Glauber dynamics of a lattice gas on the square lattice

Every site of the square lattice (each site has 4 neighbours) has a particle (●) or none (○). A configuration's weight has a factor 1/3 per bond with both ends occupied. At rate 1 each site is redrawn given the rest. Bound the generator's least nonzero decay rate Δ, for all large periodic systems whose sides are multiples of 6 cells.

All bounds and ranges are rounded outwards (lower limits down, upper ones up). The percentage width comes from the printed bounds.

Dobrushin's bound. A one-site difference between two coupled copies heals at rate 1. It spreads to a neighbour no faster than its influence, the total variation by which it changes that neighbour's law. So Δ ≥ 1 − Σ influence. Throughout, outside neighbours are treated as independent, even if shared or adjacent, which only adds cases. A site's law, as one neighbour (the partner) changes, with one row for each value of its odds:
other neighbours | odds ●:○ without the partner | P(●) if the partner is ●, ○ | influence
●●● | 1:27 | 1/82, 1/28 | 27/1148
●●○ | 1:9 | 1/28, 1/10 | 9/140
●○○ | 1:3 | 1/10, 1/4 | 3/20
○○○ | 1:1 | 1/4, 1/2 | 1/4
Here 1 − (4·1/4) is 0, so it fails.

Pairs. Minus the generator is a sum H of projectors hₓ = 1 − (conditional average over site x), which commute unless adjacent, so H² ≥ H + Σ{h,h′} over bonds. Also {h,h′} ≥ −c(h + h′), with c the two sites' maximal correlation given the rest. The largest distinct values:
their odds without each other | joint weights | c²
1:1, 1:1 | [[1,3], [3,3]] | 6²/(4·6·4·6) = 1/16
So the largest c equals the largest influence, and this gains nothing on Dobrushin.

The coefficient of h may depend on the other sites, which h leaves alone. An exact check shows {h,h′} + ah + a′h′ ≥ 0 with these a, listed by the site's odds without its partner, for partner ●, ○:
1:27 → 0.19, 0.03; 1:9 → 0.25, 0.06; 1:3 → 0.33, 0.13; 1:1 → 0.38, 0.19
Over its bonds, a site's a add up to 4·0.19 = 0.76 amid ●●●●; 0.03 + 3·0.25 = 0.78 amid ●●●○; 2·0.06 + 2·0.33 = 0.78 amid ●●○○; 3·0.13 + 0.38 = 0.77 amid ●○○○; 4·0.19 = 0.76 amid ○○○○. The largest possible sum is 0.78, so Δ ≥ 0.22.

Clusters. A semidefinite program shares the products in H² among the bonds and the connected sets of k sites, so that each set's Σb{h,h′} + Σah is ≥ 0 for every boundary. Then Δ ≥ 1 − Σa, summed over the sets that contain a site.
k | shapes | boundary cases | Δ ≥ (each a constant) | Δ ≥ (each a depends on the neighbours) | unknowns in the latter | seconds
2 | 1 | 10 | none | 0.245 | 8 | 0.02
3 | 1 | 40 | 0.0895 | 0.266 | 27 | 0.07
4 | 3 | 149 | 0.184 | 0.282 | 61 | 1
5 | 4 | 663 | 0.274 | 0.298 | 153 | 30
Without the positive products of non-neighbours, k = 5 gives 0.264.

Upper bound. Δ ≤ ⟨H²⟩/⟨H⟩ for any test function. Take Σεₓuₓ, with u = 1, 0 on ●, ○ and ε alternating in sign. With dₓ = hₓuₓ, the ratio is 1 + 2Σ_bonds Re(ε*ε′)⟨dd′⟩/Σ_sites |ε|²⟨d²⟩. Each average lies between its extremes over all boundary conditions of a surrounding patch:
patch | ⟨d²⟩ | ⟨dd′⟩ | Δ ≤
8 sites (0.01 s) | 0.123 to 0.231 | 0.0196 to 0.0495 | 0.661
10 sites (0.01 s) | 0.125 to 0.217 | 0.02 to 0.0454 | 0.632
14 sites (0.02 s) | 0.129 to 0.194 | 0.0208 to 0.0383 | 0.572
20 sites (0.3 s) | 0.149 to 0.191 | 0.0221 to 0.0316 | 0.538
Per cell, the last is 1 + (−4·0.0221)/(0.191). So 0.298 ≤ Δ ≤ 0.538, a width of 45% of the upper bound.